Ground-state bootstrap of a tetrahedron of quartic oscillators

On the whole of ℝ⁴, with ħ = 1, H = ½(p_x² + p_y² + p_z² + p_w²) + V and
  V = 0.1(x⁴ + y⁴ + z⁴ + w⁴) + [(x − w)² + (x − z)² + (y − w)² + (y − z)² + (z − w)²] + (x − y)⁴.
Bound the ground energy E₀ on both sides.

Bounds, including derived ones, are rounded outwards (lower ones down, upper ones up). Widths, growth factors and percentages come from the printed numbers, and keep two significant digits.

Expanded, V = 1.1x⁴ − 4x³y + 6x²y² − 4xy³ + 1.1y⁴ + 0.1z⁴ + 0.1w⁴ + 2x² − 2xz − 2xw + 2y² − 2yz − 2yw + 3z² − 2zw + 3w². The ground state is invariant under (x, y, z, w) → (−x, −y, −z, −w), (z, w) → (w, z) and (x, y) → (y, x). The partial derivatives of V are
  V_x = 4.4x³ − 12x²y + 12xy² − 4y³ + 4x − 2z − 2w
  V_y = −4x³ + 12x²y − 12xy² + 4.4y³ + 4y − 2z − 2w
  V_z = 0.4z³ − 2x − 2y + 6z − 2w
  V_w = 0.4w³ − 2x − 2y − 2z + 6w
Stationarity, ⟨[H, O]⟩ = 0, gives
  O = xp_x: ⟨p_x²⟩ = 4.4⟨x⁴⟩ − 12⟨x³y⟩ + 12⟨x²y²⟩ − 4⟨xy³⟩ + 4⟨x²⟩ − 2⟨xz⟩ − 2⟨xw⟩
  O = zp_z: ⟨p_z²⟩ = 0.4⟨z⁴⟩ − 2⟨xz⟩ − 2⟨yz⟩ + 6⟨z²⟩ − 2⟨zw⟩
  O = xp_z − zp_x: −4.4⟨x³z⟩ + 12⟨x²yz⟩ − 12⟨xy²z⟩ + 0.4⟨xz³⟩ + 4⟨y³z⟩ − 2⟨x²⟩ − 2⟨xy⟩ + 2⟨xz⟩ − 2⟨xw⟩ + 2⟨z²⟩ + 2⟨zw⟩ = 0
  O = xp_w − wp_x: −4.4⟨x³w⟩ + 12⟨x²yw⟩ − 12⟨xy²w⟩ + 0.4⟨xw³⟩ + 4⟨y³w⟩ − 2⟨x²⟩ − 2⟨xy⟩ − 2⟨xz⟩ + 2⟨xw⟩ + 2⟨zw⟩ + 2⟨w²⟩ = 0
  O = yp_z − zp_y: 4⟨x³z⟩ − 12⟨x²yz⟩ + 12⟨xy²z⟩ − 4.4⟨y³z⟩ + 0.4⟨yz³⟩ − 2⟨xy⟩ − 2⟨y²⟩ + 2⟨yz⟩ − 2⟨yw⟩ + 2⟨z²⟩ + 2⟨zw⟩ = 0
  O = yp_w − wp_y: 4⟨x³w⟩ − 12⟨x²yw⟩ + 12⟨xy²w⟩ − 4.4⟨y³w⟩ + 0.4⟨yw³⟩ − 2⟨xy⟩ − 2⟨y²⟩ − 2⟨yz⟩ + 2⟨yw⟩ + 2⟨zw⟩ + 2⟨w²⟩ = 0
So E₀ = ⟨ε⟩, with ε = 3.3x⁴ − 12x³y + 18x²y² − 12xy³ + 3.3y⁴ + 0.3z⁴ + 0.3w⁴ + 4x² − 4xz − 4xw + 4y² − 4yz − 4yw + 6z² − 4zw + 6w².

Every state has ⟨O†O⟩ ≥ 0, and the ground state also has ⟨O†[H, O]⟩ ≥ 0, as O cannot lower its energy. For O = ∂_x + W, with a polynomial W, these are ⟨P⟩ ≥ 0 and ⟨N⟩ ≥ 0, where
  P = xV_x + W² − W_x, N = ½V_xx − 2WV_x + 0.5|∇W|², and likewise in the other variables.

From below:
  O = ∂_x + 2.1x − 0.5y − 0.6z − 0.6w: P₁ = 4.4x⁴ − 12x³y + 12x²y² − 4xy³ + 8.41x² − 2.1xy − 4.52xz − 4.52xw + 0.25y² + 0.6yz + 0.6yw + 0.36z² + 0.72zw + 0.36w² − 2.1
  O = ∂_y − 0.5x + 2.1y − 0.6z − 0.6w: P₂ = −4x³y + 12x²y² − 12xy³ + 4.4y⁴ + 0.25x² − 2.1xy + 0.6xz + 0.6xw + 8.41y² − 4.52yz − 4.52yw + 0.36z² + 0.72zw + 0.36w² − 2.1
  O = ∂_z − 0.6x − 0.6y + 2.2z − 0.6w: P₃ = 0.4z⁴ + 0.36x² + 0.72xy − 4.64xz + 0.72xw + 0.36y² − 4.64yz + 0.72yw + 10.84z² − 4.64zw + 0.36w² − 2.2
  O = ∂_w − 0.6x − 0.6y − 0.6z + 2.2w: P₄ = 0.4w⁴ + 0.36x² + 0.72xy + 0.72xz − 4.64xw + 0.36y² + 0.72yz − 4.64yw + 0.36z² − 4.64zw + 10.84w² − 2.2
  ε − 0.5P₁ − 0.5P₂ − 0.5P₃ − 0.5P₄ = 1.1x⁴ − 4x³y + 6x²y² − 4xy³ + 1.1y⁴ + 0.1z⁴ + 0.1w⁴ − 0.69x² + 1.38xy − 0.08xz − 0.08xw − 0.69y² − 0.08yz − 0.08yw + 0.04z² − 0.08zw + 0.04w² + 4.3
This is 4.14 plus a sum of squares, whose exact Gram matrix has size 11.
Hence E₀ ≥ 4.14.

From above:
  O = ∂_x + 3.2x − 0.5y − 0.1z − 0.1w: N₅ = −28.16x⁴ + 81.2x³y + 0.88x³z + 0.88x³w − 88.8x²y² − 2.4x²yz − 2.4x²yw + 37.6xy³ + 2.4xy²z + 2.4xy²w − 4y⁴ − 0.8y³z − 0.8y³w − 19x² − 8xy + 13.6xz + 13.6xw + 6y² − 2yz − 2yw − 0.4z² − 0.8zw − 0.4w² + 7.255
  O = ∂_y − 0.5x + 3.2y − 0.1z − 0.1w: N₆ = −4x⁴ + 37.6x³y − 0.8x³z − 0.8x³w − 88.8x²y² + 2.4x²yz + 2.4x²yw + 81.2xy³ − 2.4xy²z − 2.4xy²w − 28.16y⁴ + 0.88y³z + 0.88y³w + 6x² − 8xy − 2xz − 2xw − 19y² + 13.6yz + 13.6yw − 0.4z² − 0.8zw − 0.4w² + 7.255
  O = ∂_z − 0.1x − 0.1y + 2.7z: N₇ = 0.08xz³ + 0.08yz³ − 2.16z⁴ − 0.4x² − 0.8xy + 12xz − 0.4xw − 0.4y² + 12yz − 0.4yw − 31.8z² + 10.8zw + 6.655
  O = ∂_w − 0.1x − 0.1y + 2.7w: N₈ = 0.08xw³ + 0.08yw³ − 2.16w⁴ − 0.4x² − 0.8xy − 0.4xz + 12xw − 0.4y² − 0.4yz + 12yw + 10.8zw − 31.8w² + 6.655
  −ε − 0.175N₅ − 0.175N₆ − 0.185N₇ − 0.185N₈ = 2.328x⁴ − 8.79x³y − 0.014x³z − 0.014x³w + 13.08x²y² − 8.79xy³ − 0.0148xz³ − 0.0148xw³ + 2.328y⁴ − 0.014y³z − 0.014y³w − 0.0148yz³ − 0.0148yw³ + 0.0996z⁴ + 0.0996w⁴ − 1.577x² + 3.096xy − 0.176xz − 0.176xw − 1.577y² − 0.176yz − 0.176yw + 0.023z² + 0.284zw + 0.023w² − 5.0016
This is −5.43 plus a sum of squares, whose exact Gram blocks have sizes 11 and 3.
Hence E₀ ≤ 5.43.

Give weight 1 to x, y, z and w and weight 2 to each momentum. Both conditions, for all O up to a total weight, and stationarity, for products of two such O, form a semidefinite program in the moments. Its least and greatest ⟨H⟩ bound E₀, and its duals are checked exactly. The width between the bounds is relative to the zero-point energy, E₀ − min V ≈ 4.50.

constraints | free moments | lower | upper | width | seconds
⟨V⟩ with position moments only | 19 | 0 | none | — | 0.05
weight 2, without ⟨O†[H, O]⟩ ≥ 0 | 18 | 4.21 | none | — | 0.05
weight 2 (19 operators) | 18 | 4.21 | 4.97 | 0.17 | 0.09
weight 3 (55 operators) | 56 | 4.4997 | 4.522 | 0.0050 | 0.4
weight 4 (140 operators) | 138 | 4.5011959 | 4.50141 | 4.8×10⁻⁵ | 5
weight 5 (316 operators) | 322 | 4.50120127 | 4.50120142 | 3.3×10⁻⁸ | 130

Trial states give E₀ ≤ 4.985 (Hartree product) and E₀ ≤ 4.50120131 (15 oscillator states a variable). The bootstrap's upper bound passes the first at weight 2.

With constraints left out at weight 3, each bound's distance from the opposite end of the best interval, [4.50120127, 4.50120131], grows by the factor in brackets:

restriction | lower | upper
momenta appear in no product | 4.4961 (×3.4) | 4.91 (×20)
no O above weight 2 mixes three variables | 4.4996 (×1.1) | 4.522 (×1.0)
⟨O†[H, O]⟩ ≥ 0 only to weight 2, stationarity kept | 4.21 (×190) | 4.97 (×23)
⟨O†O⟩ only to weight 2 | 4.21 (×190) | 4.97 (×23)
no O of weight 3 acts on z or w | 4.462 (×26) | 4.566 (×3.1)

The same constraints bound other means. The further columns are uncertified.

mean of | certified at weight 3 | a loose optimum at weight 2, without ⟨O†[H, O]⟩ ≥ 0 | Hartree product state
x² | [0.3178, 0.3256] | 0.4121 | 0.17
z² | [0.3295, 0.3360] | 0.41 | 0.20
xy | [0.1679, 0.1763] | 0.23 | 0 within 10⁻⁴
zw | [0.1569, 0.1634] | 0.24 | 0 within 10⁻⁴
yw | [0.1571, 0.1637] | 0.23 | 0 within 10⁻⁴
x⁴ | [0.2998, 0.3099] | 0.2877 | 0.087
p_x² | [1.274, 1.289] | 1.10 | 1.44

The loose optimum has ⟨x⁴⟩/⟨x²⟩² = 1.69, while the true ratio is in [2.82, 3.07]. O = x + y + 0.99z + 0.99w + 0.01x³ − 0.03x²y − 0.06x²z − 0.06x²w − 0.03xy² + 0.01y³ − 0.06y²z − 0.06y²w has zero mean, ⟨O[H, O]⟩ ≤ 1.8225 and ⟨O²⟩ ≥ 2.9044, so E₁ − E₀ ≤ 0.628 (diagonalization gives 0.607). A Gaussian with variances 0.17, 0.17, 0.2 and 0.2 gives E₀ ≤ 4.989, above the best upper bound by 11% of the zero-point energy.